Stability against breakup of charges (+2, +2, −1, −1, −1) of masses (5, 5, 1.5, 1, 1)

Five point charges move in continuous three-dimensional space, with H = Σ pᵢ²/2mᵢ + Σᵢ<ⱼ qᵢqⱼ/rᵢⱼ and ħ = 1. Particles 1 to 5 have charges +2, +2, −1, −1, −1 and masses 5, 5, 1.5, 1, 1. E is the bottom of the spectrum, at zero total momentum, with identical particles symmetric in space. Labels such as 13 name groups of particles. Is there a bound state, and by how much?

All bounds are rounded outwards (lower ones down, upper ones up), with T and the required −V rounded up. Percentages come from the printed numbers and, except the first trial function's, are rounded down.

By the HVZ theorem the continuum starts at the lowest breakup into two fragments. A trial energy proves binding only against lower bounds on those. A fragment with no attraction counts as 0, and a pair with attraction −g/r and ν = 1/mᵢ + 1/mⱼ has −g²/(2ν). Triples are bounded below by a verified local energy (Barta) or by their pairs, and quadruples by a splitting into triples. Upper bounds come from Gaussians or from their own breakups. Rounded outwards:
13, 23: g = 2, ν = 13/15, energy [−2.3077, −2.3076]
14, 15, 24, 25: g = 2, ν = 1.2, energy [−1.6667, −1.6666]
123: [−2.3112, −2.3076], not shown to be below its pair 13
124, 125: [−1.6689, −1.6666], not shown to be below its pair 14
134, 135, 234, 235: [−2.9255, −2.9199], at least 26% below its pair 13
145, 245: [−2.4128, −2.4082], at least 44% below its pair 14
1234, 1235: [−3.9969, −3.9743]
1245: [−3.3531, −3.3333]
1345, 2345: [−3.0700, −2.9632]

The breakups, up to symmetry, are:
fragments | their charges | energy
145 + 23 | 0, +1 | [−4.7205, −4.7158]
134 + 25 | 0, +1 | [−4.5922, −4.5865]
1234 + 5 | +2, −1 | [−3.9969, −3.9743]
1245 + 3 | +2, −1 | [−3.3531, −3.3333]
1345 + 2 | −1, +2 | [−3.0700, −2.9632]
123 + 45 | +3, −2 | [−2.3112, −2.3076]
124 + 35 | +3, −2 | [−1.6689, −1.6666]
345 + 12 | −3, +4 | 0
The lowest is 145 + 23.

A first trial function is exp(−Σ aᵢⱼrᵢⱼ²), with a₁₃ = a₂₃ = 0.42, a₁₄ = a₁₅ = a₂₄ = a₂₅ = 0.27 and the rest zero. Its kinetic energy is (3/2)Σaν ≈ (3/2)(2 × 0.42 × 13/15 + 4 × 0.27 × 1.2) ≈ 3.04. Each ⟨1/r⟩ is √(8/(πΩ)), where Ω is the pair's resistance in a network of conductances aᵢⱼ: Ω₁₂ = 2.083, Ω₁₃ = Ω₂₃ = 1.711, Ω₁₄ = Ω₁₅ = Ω₂₄ = Ω₂₅ = 2.373, Ω₃₄ = Ω₃₅ = 3.042, Ω₄₅ = 3.704. The potential energy is 4 × 1.106 − 4 × 1.220 − 8 × 1.036 + 2 × 0.9149 + 0.8292 ≈ −6.09. The total, about −3.05, is 35% short of −4.7205.

Sums of such Gaussians, symmetrized and with every aᵢⱼ locally optimized as a random search adds terms, under a growing cap on their widths, give in ball arithmetic the upper bounds U. Margins are relative, and rounded down.
Gaussians | U | margin below −4.7205 | below −4.7158 (no proof) | seconds
1 | −4.08 | −13.6% | −13.5% | 0.09
4 | −4.60 | −2.56% | −2.46% | 0.4
12 | −4.91 | 4.01% | 4.11% | 1.2
35 | −4.9896 | 5.70% | 5.80% | 2.9
100 | −5.0032 | 5.98% | 6.09% | 9.0
300 | −5.0054 | 6.03% | 6.14% | 42

U first passes −4.7205 with 12 Gaussians. The system is bound, by at least 0.284. A separate splitting of H into triples gives E ≥ −6.468, so the binding energy is at most 1.76.

In the last trial state (⟨1/r⟩ is rounded so as to raise the energy, and ⟨r⟩ is uncertified):
pairs | qᵢqⱼ | ⟨1/r⟩ | ⟨r⟩ | ⟨r⟩ of the pair alone
12 | +4 | 0.78587 | 1.48 | –
13, 23 | −2 | 1.5306 | 1.08 | 0.650
14, 15, 24, 25 | −2 | 1.2070 | 1.26 | 0.900
34, 35 | +1 | 0.89358 | 1.49 | –
45 | +1 | 0.83709 | 1.57 | –
Its potential energy is thus V ≤ −10.010, and its kinetic energy is found to be T ≤ 2.5392/m₁ + 2.5392/m₂ + 2.3300/m₃ + 1.2183/m₄ + 1.2183/m₅. For other masses the same state, best dilated, gives E ≤ −V²/(4T). That proves binding if it's below each breakup whose fragments don't have opposite charges, since a 1/r tail binds any that do. For a fragment of three or more, lighter particles keep the lower bound, and ones f times as heavy at worst multiply it by f. For example:
change | T | E ≤ | those breakups ≥ | verdict
m₁ × 0.8 | 5.1326 | −4.880 | −4.721 (145 + 23) | bound
m₁ × 1.25 | 4.9041 | −5.107 | −5.324 (134 + 25) | undecided
m₃ × 0.8 | 5.3940 | −4.644 | −4.593 (134 + 25) | bound
m₃ × 1.25 | 4.6950 | −5.335 | −5.324 (134 + 25) | bound
m₄ × 0.8 | 5.3102 | −4.717 | −4.721 (13 + 245) | undecided
m₄ × 1.25 | 4.7620 | −5.260 | −5.324 (13 + 245) | undecided
m₁ and m₂ × 0.8 | 5.2596 | −4.762 | −4.595 (13 + 245) | bound
m₁ and m₂ × 1.25 | 4.8025 | −5.216 | −5.436 (13 + 245) | undecided
m₄ and m₅ × 0.8 | 5.6148 | −4.461 | −4.721 (13 + 245) | undecided
m₄ and m₅ × 1.25 | 4.5183 | −5.544 | −5.657 (134 + 25) | undecided
At the original masses it's enough that −V ≥ 9.7221 > √(4 × 5.0057 × 4.7205). The repulsions add up to at most 5.768 and can only raise thresholds, so they could all be 4.9% stronger.